Torsional levels of chlorodifluoro(chloromethyl)silane

Let φ be the Cl–Si–C–Cl dihedral angle of chlorodifluoro(chloromethyl)silane (SMILES F[Si](F)(Cl)CCl). In cm⁻¹, on 2π-periodic functions,

H = −(d/dφ)F(d/dφ) + V, F = 0.521 + 0.029 cos φ + 0.053 cos 2φ + 0.018 cos 3φ,
V = 415 − 3 cos φ − 9 cos 2φ + 412 cos 3φ − cos 4φ − 4 cos 5φ.

V was fitted to MP2/def2-TZVP energies along a relaxed scan (rms error 6 cm⁻¹), and F to the inverse reduced moment of inertia; the rounded numbers define H. Let E₀ < E₁ < … be the levels whose states are even in φ. Bound the ground level E₀ and the spacings above it, and find what they prove about the shape of chlorodifluoro(chloromethyl)silane. All claims are about this model, not about experiment.

Bounds, including derived ones, the tabulated min U and any figure marked "at least", are rounded outwards (lower ones down, upper ones up). Percentages come from the printed numbers.

Between 0° and 180°, V peaks at 0° (810.0) and 120° (835.6). The well at 60° has V = 4.499 and V″ = 3733.79, so its harmonic quantum is √(2·0.490919·3733.79) = 60.547 and its harmonic ground level 34.773. The well at 180° has V = 0.000 and V″ = 3657.00, so its harmonic quantum is √(2·0.527000·3657.00) = 62.084 and its harmonic ground level 31.042.

For any S(φ), Barta's inequality with exp S gives E₀ ≥ min U, where U = V − (FS′)′ − FS′². A cosine series S makes U a polynomial in cos φ, whose minimum is checked by Sturm's theorem.

S = −2 cos φ + cos 2φ gives U ≈ 413.0 − 1.9 cos φ − 6.0 cos 2φ + 409.9 cos 3φ + 0.2 cos 4φ − 4.0 cos 5φ + 0.02 cos 6φ + 0.02 cos 7φ, with the minima 3.0 at 60° and 3.2 at 180°.

S = −1.4 cos φ + 0.55 cos 2φ − 6.02 cos 3φ gives a U with the minima 30.211 at 60° and 30.184 at 175°.

S = −10.92 cos φ + 2.7672 cos 2φ − 6.1774 cos 3φ − 1.213 cos 4φ gives a U with the minima 30.567 at 43°, 30.566 at 62° and 30.564 at 175°.

cosines in S | best min U found | distance to the upper bound 30.748980, relative to the zero-point energy 30.7 | time
1 | 1.0 | 97% | 70 ms
2 | 3.0 | 90% | 80 ms
3 | 30.18 | 1.9% | 100 ms
4 | 30.56 | 0.62% | 200 ms
6 | 30.74883 | 0.00049% | 900 ms

Excited levels need another argument. Keep cos mφ for m ≤ M. Within the omitted waves H ≥ 0.466m², and only the first 5 of them couple back, so a finite matrix bounds every level from below. That floor passes E₁ only from m ≈ √(34.57/0.466) = 8.6. The upper ends are Ritz values, and the results after this table use M = 42. Rows that would repeat the one above are left out.

M | E₀ | E₁ | time
6 | [−90, 64] | [−76, 85] | 9 ms
12 | [−35, 35] | [−24, 39] | 9 ms
18 | [28.6, 31.0] | [33.2, 34.8] | 10 ms
24 | [30.741, 30.753] | [34.567, 34.579] | 20 ms
30 | [30.748957, 30.749000] | [34.574394, 34.574449] | 30 ms
36 | [30.748979, 30.748980] | [34.574422, 34.574423] | 30 ms

In this table Barta's bound with 4 cosines is passed at M = 24. The lowest harmonic level, 31.042, is too high by at least 0.29.

With E₁ in [34.574422, 34.574423], the spacing E₁ − E₀ is 3.8254 to 3.8255. The same truncation works in the other sector, where the bounds are subtracted before rounding. Among sin mφ, the lowest level is 3.8254 to 3.8255 above E₀. E₀ is about 779.3 below the lowest peak, at 0°.

Which levels belong to the well at 60°? A Ritz vector's residual, over the certified distance to the neighbouring levels, bounds the error in any probability (Davis–Kahan), here by 0.0002. The weights from 0° to 120°, with its symmetric images, are:

level | energy | weight
E₀ | [30.748979, 30.748980] | ≤ 0.001
E₁ | [34.574422, 34.574423] | ≥ 0.999

So E₁ is the first of these levels to lie mostly in that range, and it is below the well's rim, 835.6. That conformer of chlorodifluoro(chloromethyl)silane is 3.8254 to 3.8255 cm⁻¹ above the ground level. Against the well at 180°, the minima alone would say 4.50, and the harmonic levels 3.73.

Gaps and ratios use the printed bounds unless stated. Intermediate decimals and uncertified values are each rounded from full precision.